Two-electron density-matrix bounds for the cyanogen radical cation (NCCN⁺) with C1–N1 at 2.4 Å, (9e, 8o)

The model geometry is linear, with these bond lengths in Å: C1–N1, C2–N2 1.19; C1–C2 1.35. From there C1–N1 is set to 2.4 Å, the pieces moving rigidly. H is the Coulomb Hamiltonian of 9 electrons in the 8 natural orbitals of a ²B₂ CASSCF/cc-pVDZ solution, with 8 inner orbitals (7 a₁, 1 b₁) kept full. This finite model is defined by its integrals in double precision, and its lower bounds say nothing about the continuum.

Orbitals (C2v labels; main atomic weights):
1 (a₁): N1 2sσ
2 (b₂): π(C1–C2, C2–N2); C2 2p 51%, N2 2p 33%
3 (a₁): σ(C1–N1); N1 2p 34%, C1 2p 33%, C1 2s 30%
4 (b₁): π(C1–N1); N1 2p 51%, C1 2p 44%
5 (b₂): N1 2pπ
6 (b₁): π*(C1–N1); N1 2p 49%, C1 2p 45%
7 (a₁): σ*(C1–N1); N1 2p 65%, C1 2s 18%
8 (b₂): mixed π; N2 2p 52%, C1 2p 40%

The determinant Φ with occupations |22221000⟩ and unpaired spins up lies at −183.7022 hartree. E is H's lowest doublet eigenvalue, in millihartree (mEh) from there, and −E will be called the correlation energy. How closely does each positivity condition bound E, and what does it forbid?

Energy bounds are rounded outwards (lower ones down, upper ones up). The gaps and percentages that follow come from the printed numbers, and are rounded down where marked ≥.

⟨H⟩ is linear in the one- and two-electron density matrices (the moments), so its minimum under conditions that every state obeys is a lower bound, here certified in interval arithmetic. The minimizing moments are called the optimum. With annihilators a, occupations n = a†a and their total N, ⟨B†B⟩ ≥ 0 for any linear combination B of monomials aa (D), a†a† (Q) or a†a (G). For aaa (T1) or a†aa (T2), the three-electron terms cancel in ⟨B†B + BB†⟩ ≥ 0. With S_z = S = 1/2, the sum rules are ⟨X(N↑ − 5)⟩ = ⟨X(N↓ − 4)⟩ = ⟨XS₊⟩ = 0 for X = 1 or a†a. They fix 10 ↑↑, 20 ↑↓ and 6 ↓↓ electron pairs, and 3, 12 and 6 hole pairs. The 840 distinct moments fill blocks of these sizes.
operators | A₁ | A₂ | B₁ | B₂
D, Q, ΔS_z = 0 | 22 | 12 | 12 | 18
D, Q, ΔS_z = ±1 | 7 | 6 | 6 | 9
G, ΔS_z = 0 | 44 | 24 | 24 | 36
G, ΔS_z = ±1 | 22 | 12 | 12 | 18
T1, ΔS_z = ±1/2 | 60 | 54 | 50 | 60
T1, ΔS_z = ±3/2 | 13 | 18 | 12 | 13
T2, ΔS_z = ±1/2 | 204 | 162 | 166 | 204
T2, ΔS_z = ±3/2 | 60 | 54 | 50 | 60

H couples Φ by V = 221 mEh to a function with occupations |22201200⟩ that lies Δ = 74 above it, so those two alone reach about Δ/2 − √(V² + Δ²/4) = −187. Full CI (602 ²B₂ functions) gives a state Ψ with the leading weights |22221000⟩ 0.326, |22201200⟩ 0.200, |22211100⟩ 0.161, |22111110⟩ 0.081, |22021020⟩ 0.038, |22121010⟩ 0.033 and occupations 1.995, 1.863, 1.638, 1.152, 1.000, 0.848, 0.367, 0.138. With such a weight, Φ may lie well above the Hartree–Fock determinant, which would make relative gaps look smaller. Ψ proves E ≤ −353.951 and is numerically exact, so a lower bound's gap to that is its own slack. Among cheaper upper bounds, CISD (75 functions) gives −276, CISDT (253 functions) gives −311 and CISDTQ (469 functions) gives −347.7, with excitations counted by orbital occupations.

In the ladder, Pauli caps each spin orbital at one electron. An eigenvalue is the least value of a condition's mean square over B with coefficients of norm 1, and the last column has those below −10⁻⁵ of the next two conditions, at each optimum.
conditions | E ≥ | gap | gap over −E | seconds | eigenvalues
D | −6742 | 6388.049 | 1805% | 0.3 | Q −3.5, G −16
D+Pauli | −5633 | 5279.049 | 1491% | 0.6 | Q −1.0, G −6.1
DQ | −2662 | 2308.049 | 652% | 0.6 | G −2.4, T1 −0.50
DG | −430.1 | 76.149 | 22% | 0.5 | Q −0.14, T1 −0.11
DQG | −377.6 | 23.649 | 6.7% | 0.6 | T1 −0.044, T2 −0.071
DQG+T1 | −364.95 | 10.999 | 3.1% | 1.8 | T2 −0.020
DQG+T2 | −356.34 | 2.389 | 0.67% | 10 | T1 −0.0033
DQG+T1+T2 | −355.820 | 1.869 | 0.53% | 13 | –

D alone lets orbital 1 [N1 2sσ] hold 4.35 electrons, and Pauli closes 17% of the D gap.

The D+Pauli optimum violates Q, for example on orbital 1 [N1 2sσ]. For B = a†₁↑a†₁↓, B†B = (1−n₁↑)(1−n₁↓) = 1 − n₁↑ − n₁↓ + n₁↑n₁↓ has the mean 0.002 in Ψ, but −0.797 in that optimum. In all, Q closes 56% of the D+Pauli gap. Imposing this inequality alone gives E ≥ −5427, or 6.9% of the gain from Q.

The DQ optimum violates G, for example on orbitals 4 [π(C1–N1)] and 6 [π*(C1–N1)]. For B = a†₄↓a₆↓, B†B = (1−n₄↓)n₆↓ = n₆↓ − n₄↓n₆↓ has the mean 0.330 in Ψ, but −1.000 in that optimum. In all, G closes 99% of the DQ gap. Imposing this inequality alone gives E ≥ −2656, or 0.3% of the gain from G. All of G on these 2 orbitals gives E ≥ −2649, or 0.6% of that gain.

The DG optimum violates Q, for example on orbitals 1 [N1 2sσ] and 5 [N1 2pπ]. Take B₁ = a†₁↑a†₁↓ and B₂ = a†₅↑a†₅↓.
rounded mean of | Ψ | DG
B₁†B₁ = (1−n₁↑)(1−n₁↓) = 1 − n₁↑ − n₁↓ + n₁↑n₁↓ | 0.002 | 0.036
B₂†B₂ = (1−n₅↑)(1−n₅↓) = 1 − n₅↑ − n₅↓ + n₅↑n₅↓ | 0.000 | 0.025
B₁†B₂ = a₁↓a₁↑a†₅↑a†₅↓ = a†₅↑a†₅↓a₁↓a₁↑ | 0.000 | −0.089
In the last column the cross term's size exceeds the Cauchy–Schwarz limit √(0.036×0.025) = 0.030. For B = B₁ + B₂, ⟨B†B⟩ = 0.036 + 0.025 − 2×0.089 = −0.117, against 0.002 in Ψ. In all, Q closes 69% of the DG gap. Imposing this 2×2 block alone gives E ≥ −425.8, or 8.2% of the gain from Q. All of Q on these 2 orbitals gives E ≥ −425.8, or 8.2% of that gain.

The DQG optimum violates T1, for example on orbitals 2 [π(C1–C2, C2–N2)], 3 [σ(C1–N1)] and 8 [mixed π]. For B = a₈↑a₃↓a₂↑ (braces are anticommutators), {B†, B} = n₂↑n₃↓n₈↑ + (1−n₂↑)(1−n₃↓)(1−n₈↑) = 1 − n₂↑ − n₃↓ − n₈↑ + n₂↑n₃↓ + n₂↑n₈↑ + n₃↓n₈↑ has the mean 0.009 in Ψ, but −0.017 in that optimum. In all, T1 closes 53% of the DQG gap. Imposing this inequality alone gives E ≥ −377.4, or 1.6% of the gain from T1. All of T1 on these 3 orbitals gives E ≥ −376.7, or 7.1% of that gain.

The DQG optimum violates T2, for example on orbitals 3 [σ(C1–N1)] and 5 [N1 2pπ]. For B = a†₃↑a₅↓a₅↑, {B†, B} = (1−n₃↑)n₅↑n₅↓ + n₃↑(1−n₅↑)(1−n₅↓) = n₃↑ − n₃↑n₅↑ − n₃↑n₅↓ + n₅↑n₅↓ has the rounded mean 0.000 in Ψ, but −0.017 in that optimum. In all, T2 closes 90% of the DQG gap. Imposing this inequality alone gives E ≥ −377.4, or 0.9% of the gain from T2. All of T2 on these 2 orbitals gives E ≥ −377.4, or 0.9% of that gain.

The DQG+T1 optimum violates T2, for example on orbitals 2 [π(C1–C2, C2–N2)], 3 [σ(C1–N1)], 7 [σ*(C1–N1)] and 8 [mixed π]. Take B₁ = a†₃↓a₈↓a₈↑ and B₂ = a†₇↑a₈↑a₂↑.
rounded mean of | Ψ | DQG+T1
{B₁†, B₁} = (1−n₃↓)n₈↑n₈↓ + n₃↓(1−n₈↑)(1−n₈↓) = n₃↓ − n₃↓n₈↑ − n₃↓n₈↓ + n₈↑n₈↓ | 0.7558 | 0.7673
{B₂†, B₂} = n₂↑(1−n₇↑)n₈↑ + (1−n₂↑)n₇↑(1−n₈↑) | 0.0088 | 0.0040
{B₁†, B₂} = −[n₈↑ + (1−n₈↑)]a†₇↑a†₈↓a₃↓a₂↑ = −a†₇↑a†₈↓a₃↓a₂↑ | −0.0618 | −0.0736
In the last column the cross term's size exceeds the Cauchy–Schwarz limit √(0.7673×0.0040) = 0.0554. For B = B₁ + 8B₂, ⟨B†B + BB†⟩ = 0.7673 + 64×0.0040 − 16×0.0736 = −0.1543, against 0.3302 in Ψ. In all, T2 closes 83% of the DQG+T1 gap. Imposing this 2×2 block alone gains next to nothing. All of T2 on these 4 orbitals gives E ≥ −364.59, or 3.9% of the gain from T2.

The optima's moments, here and above, are uncertified. In this selection, n with no arrow counts both spins, and S is an orbital's spin.
rounded mean of | Ψ | DQG+T1+T2 | DQG+T1 | DQG | DQ
n₁ | 1.995 | 1.994 | 1.986 | 1.984 | 1.491
n₂ | 1.863 | 1.859 | 1.861 | 1.847 | 1.355
n₃ | 1.638 | 1.632 | 1.657 | 1.668 | 1.132
n₄ | 1.152 | 1.184 | 1.186 | 1.181 | 1.000
n₅ | 1.000 | 0.999 | 0.987 | 0.995 | 1.000
n₆ | 0.848 | 0.813 | 0.775 | 0.763 | 1.000
n₇ | 0.367 | 0.376 | 0.377 | 0.383 | 1.021
n₈ | 0.138 | 0.144 | 0.170 | 0.180 | 1.001
a†₆↑a†₆↓a₄↓a₄↑ | −0.344 | −0.340 | −0.328 | −0.325 | −0.438
a†₇↑a†₇↓a₃↓a₃↑ | −0.271 | −0.267 | −0.267 | −0.282 | −0.121
a†₈↑a†₈↓a₂↓a₂↑ | −0.232 | −0.230 | −0.231 | −0.247 | −0.001
S₅·S₆ | −0.096 | −0.096 | −0.088 | −0.114 | −0.316
S₄·S₅ | −0.087 | −0.080 | −0.083 | −0.107 | −0.266

So −355.820 ≤ E ≤ −353.951. CISD provably holds at least 276/377.6 ≥ 73.0% of the correlation energy by DQG, and 276/355.820 ≥ 77.5% by DQG+T1+T2.